Casimir bounds for Cu₁₀Fe₅ as a 15-site fragment of the face-centred cubic lattice

Sites 1, 2, 5, 6, 7, 9, 10, 11, 14, 15 are Cu²⁺ (s = 1/2); sites 3, 4, 8, 12, 13 are Fe³⁺ (s = 5/2). H = Σ J Sᵢ·Sⱼ over 28 bonds (model values, cm⁻¹):
J = 20 on 1–8, 2–8, 3–9, 3–11, 4–10, 4–11, 5–12, 5–13, 6–8, 6–12, 7–8, 7–13, 8–9, 8–10, 8–14, 8–15
J = 10 on 1–6, 1–9, 2–7, 2–10, 5–6, 5–7, 6–14, 7–15, 9–11, 9–14, 10–11, 10–15
Bound E₀, the lowest of its 7,962,624 energies, by splitting H into solvable pieces.

Bounds, including those in the coupled state's steps, are rounded outwards (lower ones down, upper ones up). Gaps, the slack and its shares come from the printed numbers.

If H is a sum of pieces, E₀ is at least the sum of their lowest eigenvalues. S(A) sums the spins on the sites A, so S(A)² = Σ s(s+1) + 2Σ Sᵢ·Sⱼ. Two such spins of sizes a and b, coupled to c (written a ⊗ b → c), have S(A)·S(B) = [c(c+1) − a(a+1) − b(b+1)]/2. Images are under the 16 symmetries generated by (2 15), (3 12)(4 13)(5 11)(6 9)(7 10) and (1 2)(3 4)(6 7)(9 10)(12 13)(14 15).

Minimizing each bond, E₀ ≥ −12×10×(1/2)×(1/2 + 1) − 16×20×(1/2)×(5/2 + 1) = −650. That would need S₆·S(1,5,8,12,14) = −3×0.75 − 2×1.75 = −5.75, below its minimum −3.75.

A star is a site with some of its neighbours. A linear program shares the couplings among stars:
  20 S₈·S(1,2,14,15) ≥ −20×2×(5/2 + 1) = −140
  10 S₅·S(6,12,13) ≥ −10×(1/2)×(11/2 + 1) = −32.5; likewise S₅·S(7,12,13), S₁₁·S(3,4,9) and S₁₁·S(3,4,10)
  10 S₆·S(1,8,12) ≥ −10×(1/2)×(11/2 + 1) = −32.5 [8 images]
Pairs in several pieces get their full J: 2×10 = 20 on 3–9, 3–11, 6–8 (and pairs equivalent by symmetry). So E₀ ≥ −140 − 4×32.5 − 8×32.5 = −530. No weights do better: ⟨Sᵢ·Sⱼ⟩ = −0.25 on 1–6, 5–6; −1.75 on 1–8; −1.625 on 3–9; −1.5 on 3–11; −1.375 on 6–8 (and images) obeys all such inequalities at this energy. But it makes S(1,6,8)² = 10.25 + 2×(−0.25 − 1.75 − 1.375) = 3.5, below its minimum 3.75.

Adding triangles:
  10 S₈·S(1,2,14,15) ≥ −10×2×(5/2 + 1) = −70
  5 S₆·S(1,8,12) ≥ −5×(1/2)×(11/2 + 1) = −16.25 [8 images]
  2.5 S(1,6,8)² ≥ 2.5×(3/2)×(5/2) = 9.375 [8 images]
  5 S(3,9,11)² ≥ 5×(3/2)×(5/2) = 18.75; likewise S(4,10,11)², S(5,6,12)² and S(5,7,13)²
  10 S₅·S(12,13) ≥ −10×(1/2)×(5 + 1) = −30; likewise S₁₁·S(3,4)
Pairs in several pieces get their full J: 2×5 = 10 on 1–6; 10 + 2×5 = 20 on 1–8, 3–9; 2×10 = 20 on 3–11; 4×5 = 20 on 6–8 (and pairs equivalent by symmetry). Subtract the squares' s(s+1) terms, 40×8.75 + 80×0.75 = 410. So E₀ ≥ −70 − 8×16.25 + 8×9.375 + 4×18.75 − 2×30 − 410 = −520. Bicliques such as S(1,14)·S(6,8,9) gain nothing.

S(A)², S(B)² and S(A)·S(B) commute, so mixed pieces are solvable too, bonded or not:
  3.8 S₈·S(1,2,6,7,9,10,14,15) ≥ −3.8×(5/2)×(4 + 1) = −47.5
  −1.8 S(3,9)·S(1,8,14) + 0.55 S(3,9)² + S(1,8,14)² is least at 2 ⊗ 3/2 → 7/2: −1.8×3 + 0.55×6 + 3.75 = 1.65 [4 images]
  18 S₆·S(1,8,12,14) + 0.9 S(1,8,12,14)² is least at 1/2 ⊗ 5 → 9/2: 18×(−3) + 0.9×30 = −27 [4 images]
  10 S₅·S(6,12,13) + 0.45 S(6,12,13)² is least at 1/2 ⊗ 11/2 → 5: 10×(−3.25) + 0.45×35.75 = −16.4125 [4 images]
  −6.2 S₁·S₆ ≥ −6.2×(1/2)×(1/2) = −1.55; likewise S₁·S₉, S₂·S₇, S₂·S₁₀, S₆·S₁₄, S₇·S₁₅, S₉·S₁₄ and S₁₀·S₁₅
  8.6 S₁·S₈ ≥ −8.6×(1/2)×(5/2 + 1) = −15.05; likewise S₂·S₈, S₈·S₁₄ and S₈·S₁₅
  −7.6 S₁·S₁₄ ≥ −7.6×(1/2)×(1/2) = −1.9; likewise S₂·S₁₅
  −1.8 S₃·S₄ ≥ −1.8×(5/2)×(5/2) = −11.25; likewise S₁₂·S₁₃
  −0.9 S₃·S₁₀ ≥ −0.9×(5/2)×(1/2) = −1.125; likewise S₄·S₉, S₆·S₁₃ and S₇·S₁₂
Pairs in several pieces get their full J: 1.8 − 1.8 = 0 on 1–3, 3–8; 18 − 1.8 − 6.2 = 10 on 1–6; 8.6 + 3.8 + 2×2 + 2×1.8 = 20 on 1–8; 2×2 + 2×1.8 − 7.6 = 0 on 1–14; 2×0.9 − 1.8 = 0 on 3–4; 18 + 1.1 + 0.9 = 20 on 3–9; 0.9 − 0.9 = 0 on 3–10; 2×10 = 20 on 3–11; 18 + 3.8 − 1.8 = 20 on 6–8 (and pairs equivalent by symmetry). Subtract the squares' s(s+1) terms, 17×8.75 + 19.2×0.75 = 163.15. So E₀ ≥ −47.5 + 4×1.65 − 4×27 − 4×16.4125 − 8×1.55 − 4×15.05 − 2×1.9 − 2×11.25 − 4×1.125 − 163.15 = −481.1.

Any state's mean energy bounds E₀ from above. A collinear state with 3, 4, 8, 12, 13 down frustrates 1–6, 1–9, 2–7, 2–10, 5–6, 5–7, 6–14, 7–15, 9–11, 9–14, 10–11, 10–15 and gives −16×25 + 12×2.5 = −370. In a coupled state Sᵢ acts as gᵢS(A) (projection theorem), with g = 1 at first. Joining A to B adds the energy K times the product S(A)·S(B), where K = Σ J gᵢgⱼ over the bonds between them:
  Align S(1,2,10,14,15) to 5/2: g = 1/5, inner bonds 2×10×0.25 = 5.
  Align S(4,8) to 5: g = 1/2.
  Align S(6,7) to 1: g = 1/2.
  Align S(9,11) to 1: g = 1/2, inner bonds 10×0.25 = 2.5.
  Align S(12,13) to 5: g = 1/2.
  S(1,2,10,14,15) with S(4,8), 5/2 ⊗ 5 → 5/2: product (8.75 − 8.75 − 30)/2 = −15, K = 6×20×(1/5)×(1/2) = 12, energy −180; g scales by (8.75 − 15)/8.75 = −5/7 and 12/7.
  S(1,2,4,8,10,14,15) with S₃, 5/2 ⊗ 5/2 → 5: product (30 − 8.75 − 8.75)/2 = 6.25, K = 0, energy 0; g scales by 1/2 and 1/2.
  S₅ with S(12,13), 1/2 ⊗ 5 → 9/2: product (24.75 − 0.75 − 30)/2 = −3, K = 2×20×(1/2) = 20, energy −60; g scales by (0.75 − 3)/24.75 = −1/11 and 12/11.
  S(1,2,3,4,8,10,14,15) with S(9,11), 5 ⊗ 1 → 4: product (20 − 30 − 2)/2 = −6, K = 3×10×(−1/14)×(1/2) + 2×20×(1/2)×(1/2) + 2×20×(3/7)×(1/2) = 17.5, energy −105; g scales by (30 − 6)/20 = 6/5 and −1/5.
  S(1,2,3,4,8,9,10,11,14,15) with S(5,12,13), 4 ⊗ 9/2 → 17/2: product (80.75 − 20 − 24.75)/2 = 18, K = 0, energy 0; g scales by (20 + 18)/80.75 = 8/17 and 9/17.
  S(1…5,8…15) with S(6,7), 17/2 ⊗ 1 → 15/2: product (63.75 − 80.75 − 2)/2 = −9.5, K = 4×10×(−24/595)×(1/2) + 2×10×(−9/187)×(1/2) + 2×20×(144/595)×(1/2) + 2×20×(54/187)×(1/2) = 1110/119, energy < −88.61.
So E₀ ≤ 5 + 2.5 − 180 − 60 − 105 − 88.61 = −426.11, with S = 15/2.

method | certified E₀ | relative gap to −451.75
28 bonds | ≥ −650.00 | 44%
+ 393 stars | ≥ −530.00 | 17%
+ 12 triangles | ≥ −520.00 | 15%
+ 16 bicliques | ≥ −520.00 | 15%
33 pieces as above | ≥ −481.10 | 6.5%
best mixed pieces found on pairs, ≤ 6 connected sites, stars or bicliques (0.3 s) | ≥ −471.42 | 4.4%
SDP, ⟨O†O⟩ ≥ 0 for O linear in the spins (26 moments, <0.1 s) | ≥ −729.76 | 62%
SDP, O quadratic (764 moments, 1 s) | ≥ −453.41 | 0.37%
collinear | ≤ −370.00 | 18%
coupled | ≤ −426.11 | 5.7%
matrix-product state (80 multiplets kept, S = 15/2, 2 s) | ≤ −451.75 | 0

Uncertified ⟨Sᵢ·Sⱼ⟩, averaged over images, in the matrix-product state (coupled state in brackets): 0.22 (0.21) on 1–6, −1.64 (−1.50) on 1–8, −1.57 (−1.44) on 3–9, −1.49 (−1.45) on 3–11, 0.22 (0.23) on 5–6, −1.28 (−1.27) on 6–8. The last split's slack, −451.75 + 481.1 = 29.35, divides among its pieces by how far their means in that state (from unrounded correlations) exceed their minima:
piece | mean | minimum | share with images
−1.8 S(3,9)·S(1,8,14) + 0.55 S(3,9)² + S(1,8,14)² | 3.74 | 1.65 | 28%
−0.9 S₃·S₁₀ | 0.93 | −1.125 | 28%
8.6 S₁·S₈ | −14.12 | −15.05 | 13%
3.8 S₈·S(1,2,6,7,9,10,14,15) | −44.4 | −47.5 | 11%
18 S₆·S(1,8,12,14) + 0.9 S(1,8,12,14)² | −26.28 | −27 | 10%
−6.2 S₁·S₆ | −1.35 | −1.55 | 5%
−1.8 S₃·S₄ | −10.76 | −11.25 | 3%
10 S₅·S(6,12,13) + 0.45 S(6,12,13)² | −16.31 | −16.4125 | 1%
−7.6 S₁·S₁₄ | −1.9 | −1.9 | 0%
Rounding makes the shares total 99%.